A lower bound worked in full for HPB, (3e, 3o)

The model geometry is Cs, with these bond lengths in Å: B–P 1.71; P–H 1.54. Angle: H–P–B 53°. H is the Coulomb Hamiltonian of 3 electrons in the 3 natural orbitals of a ²A′ CASSCF/cc-pVDZ solution, with 9 inner orbitals (8 a′, 1 a″) kept full.

Orbitals (Cs labels; main atomic weights):
1 (a″): π(B–P); P 3p 63%, B 2p 36%
2 (a′): on B; B 2p 56%, B 2s 39%
3 (a″): π*(B–P); B 2p 62%, P 3p 37%

With E_pq = Σ_σ a†_pσ a_qσ, and leaving out the constant energy of the nuclei and inner orbitals, H = Σ h_pq E_pq + ½ Σ (pq|rs)(E_pq E_rs − δ_qr E_ps). The integrals below, rounded to whole millihartrees (mEh), define this finite model, whose lower bounds say nothing about the continuum. Those not related to them by permutation symmetry are zero.
h₁₁ = −994, h₂₂ = −1012, h₃₃ = −802, h₁₃ = 59
(11|11) = 368, (22|22) = 512, (33|33) = 372, (11|22) = 293, (11|33) = 350, (22|33) = 350
(12|12) = 13, (13|13) = 93, (23|23) = 34
(11|13) = 13, (12|23) = −18, (13|22) = −91, (13|33) = −23

Enclose its lowest doublet energy E by a trial state and a certificate short enough to check.

Energy bounds are rounded outwards (lower ones down, upper ones up), and floors on eigenvalues and the certificate's constant are rounded down. Gaps come from the printed energies.

The determinant Φ with occupations |210⟩ has E₀ = 2h₁₁ + h₂₂ + (11|11) + 2(11|22) − (12|12) = −2059. These orthogonal functions have its spin:
E₃₁²Φ/2, with coupling to Φ (13|13) = 93, lies −2h₁₁ + 2h₃₃ − (11|11) + (33|33) − 2(11|22) + 2(22|33) + (12|12) − (23|23) = 481 above it
E₃₂E₂₁Φ, with squared norm 2 and coupling to Φ h₁₃ + (11|13) + (12|23) + (13|22) = −37
On Φ and these, H − E₀ has the lower triangle [0; 93, 481; −37, −19, 450]. The coefficients 1, −0.18, 0.07 give E ≤ −2059 − 20.3918/1.0422 ≤ −2078.56. Full CI, which is numerically exact, gives E ≤ −2079.753, so the correlation energy E₀ − E is 20.753 mEh.

On 3 electrons, H is a sum over pairs of K = (h + h′)/2 + v, where h and h′ act on the pair's two electrons and v is their repulsion. A doublet has on average 1.5 singlet and 1.5 triplet pairs. Each costs at least K's lowest eigenvalue for its spin (the D condition). The normalized pair 11 has 2×(−994)/2 + 368 = −626.0, and 12 has (−994 − 1012)/2 + 293 ± 13. Here are K's blocks, as rounded lower triangles, each with a floor on its eigenvalues that was proved by exact elimination.
Singlet 11, 13, 22, 33: [−626.0; 60.1, −455.0; 13.0, −25.5, −500.0; 93.0, 9.2, 34.0, −430.0] ≥ −676.0
Singlet 12, 23: [−697.0; −79.5, −523.0] ≥ −727.9
Triplet 12, 23: [−723.0; 43.5, −591.0] ≥ −736.1
Triplet 13: −641.0
So E ≥ −1.5×727.9 − 1.5×736.1 = −2196.0, a gap of 560% of the correlation energy.

Holes give the Q condition. The full shell has the Fock elements F₁₁ = −994 + 368 + 2×293 − 13 + 2×350 − 93 = 554, F₂₂ = −1012 + 512 + 2×293 − 13 + 2×350 − 34 = 739, F₃₃ = −802 + 372 + 2×350 − 93 + 2×350 − 34 = 843 and F₁₃ = −115, and the energy tr(h + F) = −672. Its 3 holes have −F for h and the same repulsion, and form 1.5 singlet and 1.5 triplet pairs.
Singlet 11, 13, 22, 33: [−186.0; 99.7, −255.5; 13.0, −25.5, −227.0; 93.0, 48.8, 34.0, −471.0] ≥ −504.0
Singlet 12, 23: [−340.5; −51.5, −407.0] ≥ −435.1
Triplet 12, 23: [−366.5; 15.5, −475.0] ≥ −477.2
Triplet 13: −441.5
So E ≥ −672 − 1.5×504.0 − 1.5×477.2 = −2143.8, a gap of 309%.

Subtracting squares first does better. Let γ_pq = ⟨E_pq⟩ and Γ_pq,rs = Σ_στ ⟨a†_pσ a†_qτ a_sτ a_rσ⟩ = Γ_qp,sr = Γ_rs,pq in a real state, so that ⟨H⟩ = Σ h_pq γ_pq + ½ Σ (pr|qs) Γ_pq,rs. ‖B‖² is ⟨B†B⟩ summed over any spin components, P†_pq = a†_p↑a†_q↓ + a†_q↑a†_p↓ (one term if p = q), and σ_pq = a†_p σ a_q with Pauli's matrices.
s₁ = ‖P†₁₁ + 0.56P†₁₃ + 0.2P†₃₃‖² = 1.6672 − 1.3136γ₁₁ − 0.3536γ₃₃ − 1.344γ₁₃ + 0.5Γ₁₁,₁₁ + 0.3136Γ₁₃,₁₃ + 0.3136Γ₁₃,₃₁ + 0.02Γ₃₃,₃₃ + 1.12Γ₁₁,₁₃ + 0.2Γ₁₁,₃₃ + 0.224Γ₁₃,₃₃
s₂ = ‖P†₂₂ + 0.06P†₁₁‖² = 1.0036 − 0.0036γ₁₁ − γ₂₂ + 0.0018Γ₁₁,₁₁ + 0.5Γ₂₂,₂₂ + 0.06Γ₁₁,₂₂
s₃ = ‖σ₁₃ − 0.19σ₃₁ − 0.16σ₁₁ + 0.13σ₂₂‖² = 0.1851γ₁₁ + 0.0507γ₂₂ + 3γ₃₃ − 0.96γ₁₃ − 0.0768Γ₁₁,₁₁ + 0.0416Γ₁₂,₁₂ + 0.0832Γ₁₂,₂₁ − 2.0722Γ₁₃,₁₃ − 1.0361Γ₁₃,₃₁ − 0.0507Γ₂₂,₂₂ + 0.7776Γ₁₁,₁₃ + 1.14Γ₁₁,₃₃ − 0.4212Γ₁₂,₂₃ − 0.2106Γ₁₂,₃₂

In ⟨H⟩ − 107.6s₁ − 92.2s₂ − 55s₃, these coefficients change:
constant: −1.6672×107.6 − 1.0036×92.2 ≥ −271.93
γ₁₁: −994 + 1.3136×107.6 + 0.0036×92.2 − 0.1851×55 ≈ −862.51
γ₂₂: −1012 + 92.2 − 0.0507×55 ≈ −922.59
γ₃₃: −802 + 0.3536×107.6 − 3×55 ≈ −928.95
γ₁₃: 118 + 1.344×107.6 + 0.96×55 ≈ 315.41
Γ₁₁,₁₁: 184 − 0.5×107.6 − 0.0018×92.2 + 0.0768×55 ≈ 134.26
Γ₁₂,₁₂: 293 − 0.0416×55 ≈ 290.71
Γ₁₂,₂₁: 13 − 0.0832×55 ≈ 8.42
Γ₁₃,₁₃: 350 − 0.3136×107.6 + 2.0722×55 ≈ 430.23
Γ₁₃,₃₁: 93 − 0.3136×107.6 + 1.0361×55 ≈ 116.24
Γ₂₂,₂₂: 256 − 0.5×92.2 + 0.0507×55 ≈ 212.69
Γ₃₃,₃₃: 186 − 0.02×107.6 ≈ 183.85
Γ₁₁,₁₃: 26 − 1.12×107.6 − 0.7776×55 = −137.28
Γ₁₁,₂₂: 13 − 0.06×92.2 ≈ 7.47
Γ₁₁,₃₃: 93 − 0.2×107.6 − 1.14×55 = 8.78
Γ₁₂,₂₃: −36 + 0.4212×55 ≈ −12.83
Γ₁₂,₃₂: −182 + 0.2106×55 ≈ −170.42
Γ₁₃,₃₃: −46 − 0.224×107.6 ≈ −70.1
Sharing each, unrounded, among its equal moments gives new integrals, and a new K.
Singlet 11, 13, 22, 33: [−593.99; 14.44, −349.26; 7.47, −25.46, −497.21; 8.78, 61.95, 34.00, −561.26] ≥ −596.40
Singlet 12, 23: [−593.41; −12.77, −541.77] ≥ −596.40
Triplet 12, 23: [−610.26; −0.06, −609.77] ≥ −610.27
Triplet 13: at least −581.75
So E ≥ −271.93 − 1.5×596.40 − 1.5×610.27 ≥ −2081.94, a gap of 11%, and with the short trial state −2081.94 ≤ E ≤ −2078.56.

What each square buys, with the weights optimized afresh each time:
square | E ≥ with those up to it | E ≥ with all but it
s₁ | −2091.1 | −2132.9
s₂ | −2088.7 | −2091.1
s₃ | −2082.0 | −2088.7

A semidefinite program over all squares of aa, a†a† and a†a (DQG) certifies −2081.237 (a gap of 7.2%, in 0.01 s). Adding T1 and T2′, the sums of two squares of cubic operators whose three-electron terms cancel, gives −2079.754 (exact but for rounding).